Is there a gap in a chain that penalizes one entangled pair state?

Each site of an infinite chain has the states |0⟩, |1⟩, |2⟩, and H = Σhᵢ, where hᵢ acts on 2 consecutive sites as P₁ + P₂, with orthogonal projectors on
P₁: |01⟩ + |12⟩ + |20⟩
P₂: the span of |00⟩, |21⟩
Bound Δ, the infimum of the positive spectrum over all finite defects and domain walls between zero-energy states.

Lower bounds on the levels εₘ are rounded down.

Up to period 3, the repeating patterns on which no term acts are 1 and 2.

On 3 sites, h₁+h₂ splits the strings on which it acts into connected classes:
000: 2
001 012 020 122 202 (and 1 more with this spectrum): [[4,1,1,0,0], [1,2,1,1,1], [1,1,1,0,0], [0,1,0,1,1], [0,1,0,1,1]]/3, eigenvalues 0 (×2), 1/3, 1, 5/3
002 (and 5 more with this spectrum): 1
011 121 201 212 220: [[1,1,1,0,0], [1,4,1,0,0], [1,1,2,1,1], [0,0,1,4,1], [0,0,1,1,1]]/3, characteristic polynomial x(3x² − 5x + 1)(3x² − 7x + 3), eigenvalues 0, (5 − √13)/6, (7 − √13)/6, (5 + √13)/6, (7 + √13)/6

Lower bounds. Let εₘ be the least nonzero level of m consecutive terms with open ends. Terms more than 1 apart commute, so their products are ≥ 0, and ‖h‖ ≤ 1. Squaring the block and adding its translates, as Knabe did, then gives Δ ≥ (mεₘ − 1)/(m − 1), which no length below makes positive. A semidefinite program also looks for a γ for which H² − γH splits into positive m-term pieces and positive distant products, so Δ ≥ γ.
m | largest matrix | εₘ ≥ | in the class of | unknowns in the program | γ | seconds
2 | 5 | 0.2324 | 011 | 3 | fails (≈ −0.54) | 0.02
3 | 15 | 0.0477 | 0010 | 29 | fails (≈ −0.25) | 0.05
4 | 29 | 0.0211 | 00010 | 245 | fails (≈ −0.11) | 0.1
5 | 87 | 0.0134 | 001022 | – | not run | 0.08
6 | 181 | 0.00829 | 0010222 | – | not run | 0.3

Upper bounds. H maps a finite defect in such patterns only to other shapes and positions of it, and any positive level among these is at least Δ (z is the Bloch phase per step, tried at ±1). A search of hundreds of defects for low levels gave these examples:
- …222 111… cannot move. On it H = 1.
- …222 0 111… and …222 12 111… form a closed class, which travels in steps of 1. On it 3H = [[2+z+z⁻¹,1+z⁻¹], [1+z,7]]. Its rank is 1 at z = −1, with null vector (1, 0), but 2 at z = 1. So a band rises continuously from zero, as about 0.29 times the squared change in wave number.

Hence Δ = 0, and no block of any length could give a positive bound.